An off-centre donor in a parabolic wire

The confinement has ω_x = 0.1 and ω_y = 0.1. In effective atomic units and without spin, H = ½p² + 0.005(x − 3)² + 0.005y² − 1/r. Enclose E, the lowest level with odd parity under y → −y and even parity under z → −z, in the 3D continuum.

Bounds, including intermediate ones, are rounded outwards (lower ones down, upper ones up). Gaps and percentages come from the printed numbers.

Expanded, H = H₀ − 1/r with H₀ = ½p² + 0.005ρ² − 0.03x + 0.045, where ρ² = x² + y². Its normal modes have Ω = 0.1 along x; Ω = 0.1 along y, with one quantum of 0.1 for the odd parity, and motion along z is free. So its spectrum in the sector starts at E₀ = 0.2.

Dropping the harmonic terms leaves the Coulomb level n = 2, so E ≥ −1/8. Giving 0.385p² to the attraction puts its level n = 2 at −0.125/0.77. Then H₀ − 0.385p² starts at 0.2·√0.23 ≥ 0.0959. Together, E ≥ −0.0665. From above, the trial function r e^(−λr) with nℓ, abs(m) = 2p, 1 has ⟨H⟩ = 0.5λ² − 0.5λ + 0.045 + 0.03/λ², and λ = 0.69 gives E ≤ 0.0011.

To prove E ≥ ε, show that H − ε has no negative eigenvalue. For a share t of the kinetic energy, write H − ε = [t(p² + λ²)/2 − 1/r] + W. The bracket is diagonal in the Sturmians, which are Coulomb functions with the common exponent λ and ⟨1/r⟩ = 1. Its entries are tλn − 1, with n = radial nodes + ℓ + 1, so only the first few are negative. If W ≥ 0, then W ≥ WP(PWP)⁻¹PW for any projector P (Aronszajn), and with P on a few Sturmians that leaves a finite matrix. For one function φ, with w = ⟨s, Wφ⟩ on each Sturmian s, the determinant changes sign, so that one negative eigenvalue is lifted, if ⟨φ, Wφ⟩ + Σw²/(tλn − 1) < 0. Sturmians left out of a table have w = 0.

Take t = 0.524, λ = 0.8 and ε = −0.0301. Then H₀ − 0.262p² starts at 0.2·√0.476 ≥ 0.13798. That is at least ε + tλ²/2 = 0.13758, so W ≥ 0. For the single Sturmian φ with nℓ, abs(m) = 2p, 1,
  Wφ = [0.7616/r − 0.2449 + 0.005ρ² − 0.03x]φ.
The table has each operator's element between s and φ at λ = 1. By scaling, w is their sum with the weights −0.2449/0.8 ≈ −0.30613, 0.005/0.8³ ≈ 0.0097656 and −0.03/0.8² = −0.046875, plus 0.7616 for s = φ.
s (nℓ, abs(m)) | overlap | ρ² | x | w | tλn − 1 | w²/(tλn − 1)
2p, 1 | 2 | 12 | 0 | 0.2665 | −0.1616 | −0.4395
3p, 1 | −1 | −18 | 0 | 0.1303 | 0.2576 | 0.06591
3d, 2 | 0 | 0 | −3 | 0.1406 | 0.2576 | 0.07674
4p, 1 | 0 | 18√10/5 | 0 | 0.1112 | 0.6768 | 0.01827
4d, 2 | 0 | 0 | √6/2 | −0.05741 | 0.6768 | 0.004870
4f, 1 | 0 | −8√15/5 | 0 | −0.06052 | 0.6768 | 0.005412
5p, 1 | 0 | −6√5/5 | 0 | −0.02620 | 1.096 | 6.3e-4
5f, 1 | 0 | 2√30/5 | 0 | 0.02140 | 1.096 | 4.2e-4
The last column and ⟨φ, Wφ⟩ = 0.2665 add up to −7.5e-4 < 0. That lifts the bracket's only negative entry, so E ≥ −0.0301.

A mixture φ = Σ c·s does better, at t = 0.72, λ = 0.6 and ε = −0.025. Then H₀ − 0.36p² starts at 0.2·√0.28 ≥ 0.10583. That covers ε + tλ²/2 = 0.1046. With ⟨X⟩ for ⟨s, Xφ⟩ at λ = 0.6,
  w = ⟨s, Wφ⟩ = 0.168·n·c − 0.11⟨1⟩ + 0.005⟨ρ²⟩ − 0.03⟨x⟩.
s (nℓ, abs(m)) | c | ⟨1⟩ | ⟨ρ²⟩ | ⟨x⟩ | w | tλn − 1 | w²/(tλn − 1)
2p, 1 | 20 | 61.67 | 861.1 | 16.67 | 3.742 | −0.136 | −103.0
3p, 1 | 3 | −18.333 | −1000.0 | −25.000 | −0.7214 | 0.296 | 1.758
3d, 2 | −2 | −10.000 | −333.33 | −129.17 | 2.300 | 0.296 | 17.87
4p, 1 | 0 | −7.906 | 263.5 | 15.81 | 1.713 | 0.728 | 4.031
4d, 2 | 0 | 4.082 | 408.2 | 17.01 | 1.082 | 0.728 | 1.608
4f, 3 | 0 | 0 | 0 | 33.333 | −1.000 | 0.728 | 1.374
4f, 1 | 0 | 0 | −358.6 | −8.607 | −1.535 | 0.728 | 3.237
5p, 1 | 0 | 0 | 198.8 | −3.727 | 1.106 | 1.16 | 1.055
5d, 2 | 0 | 0 | −218.2 | 19.09 | −1.664 | 1.16 | 2.387
5f, 3 | 0 | 0 | 0 | −11.785 | 0.3536 | 1.16 | 0.11
5f, 1 | 0 | 0 | −10.14 | 3.043 | −0.1420 | 1.16 | 0.017
5g, 2 | 0 | 0 | 105.0 | 0 | 0.5250 | 1.16 | 0.24
6p, 1 | 0 | 0 | −98.60 | 0 | −0.4930 | 1.592 | 0.15
6d, 2 | 0 | 0 | 44.54 | 0 | 0.2227 | 1.592 | 0.031
6f, 1 | 0 | 0 | 64.55 | 0 | 0.3228 | 1.592 | 0.065
6g, 2 | 0 | 0 | −33.20 | 0 | −0.1660 | 1.592 | 0.017
Here Σ cw = 68.08 and the last column sums to −69.05. Their total is negative, so E ≥ −0.025.

Now P takes all Sturmians with n ≤ N. The upper bound is Rayleigh–Ritz's in the same shells, with its own λ, and both are checked in interval arithmetic.
N | functions | λ | t | lower | upper | gap/binding | seconds, given λ
2 | 1 | 0.75 | 0.57 | −0.0292 | 0.002 | 0.14 | 0.01
3 | 3 | 0.9 | 0.43 | −0.0257 | −0.0150 | 0.048 | 0.01
4 | 7 | 0.8 | 0.508 | −0.02240 | −0.0197 | 0.012 | 0.02
6 | 22 | 1 | 0.36 | −0.02155 | −0.02132 | 0.0010 | 0.02
8 | 50 | 1 | 0.36 | −0.0214409 | −0.0214274 | 6.1e-5 | 0.02
11 | 125 | 1 | 0.36 | −0.02143305 | −0.021432768 | 1.3e-6 | 0.05
15 | 308 | 1.2 | 0.26 | −0.0214328634 | −0.0214328613 | 9.5e-9 | 0.3
λ and t are only roughly tuned in each row, so a row can do worse than an earlier bound. The binding energy obeys 0.2214328613 ≤ E₀ − E ≤ 0.2214328634, and relative gaps use its lower end. The earlier lower bounds fall short of the best upper one by 47% (free atom), 20% (shared kinetic energy), 3.9% (one-function projection) and 1.6% (mixture). For a host like ZnO (mass 0.27, permittivity 8) the energy unit is 115 meV, so this level lies about 25.5 meV below E₀.

Perturbation theory from −1/8 adds 0.165 at first order, and −0.1690 (ℓ = 1), −0.0702 (ℓ = 2) and −0.01664 (ℓ = 3) at second order. Its total, −0.216, is below the best lower bound by 88% of the binding energy.

Keeping only the lowest angular momenta, at N = 8 and the same λ, with t searched afresh:
max ℓ | its weight in ψ at N = 15 (uncertified) | lower | upper
1 | 0.8979 | −0.033 | −0.003
2 | 0.0892 | −0.0228 | −0.0185
3 | 0.0110 | −0.02167 | −0.02088
4 | 0.0016 | −0.021482 | −0.02132
5 | 2.4e-4 | −0.021449 | −0.021404

The best Ritz function's moments (uncertified), with the first trial's in brackets, are ⟨1/r⟩ ≈ 0.306 (0.345), ⟨x²⟩ ≈ 4.64 (3.15), ⟨y²⟩ ≈ 9.10 (9.45), ⟨z²⟩ ≈ 4.36 (3.15) and ⟨x⟩ ≈ 1.13 (0).

Other levels, bounded the same way:
sector | level | lower | upper | level − E ≥ | ≤
even in y, even in z | 1 | −0.44712 | −0.44709 | −0.42569 | −0.42565
even in y, odd in z | 1 | −0.05945 | −0.05944 | −0.03802 | −0.03800
odd in y, odd in z | 1 | 0.08234 | 0.08235 | 0.10377 | 0.10379

The sector's lowest level of H + gx is concave in g, and its slope is the mean ⟨x⟩. So the chords between lower bounds at ±g and E ≤ −0.0214328613 enclose that mean.
g | lower at g | lower at −g | mean ≥ | ≤
0.009 | −0.0130831107 | −0.0336698260 | 0.92 | 1.36
0.0009 | −0.0204370189 | −0.0224671893 | 1.106 | 1.150
0.00009 | −0.0213315613 | −0.0215345502 | 1.1255 | 1.1299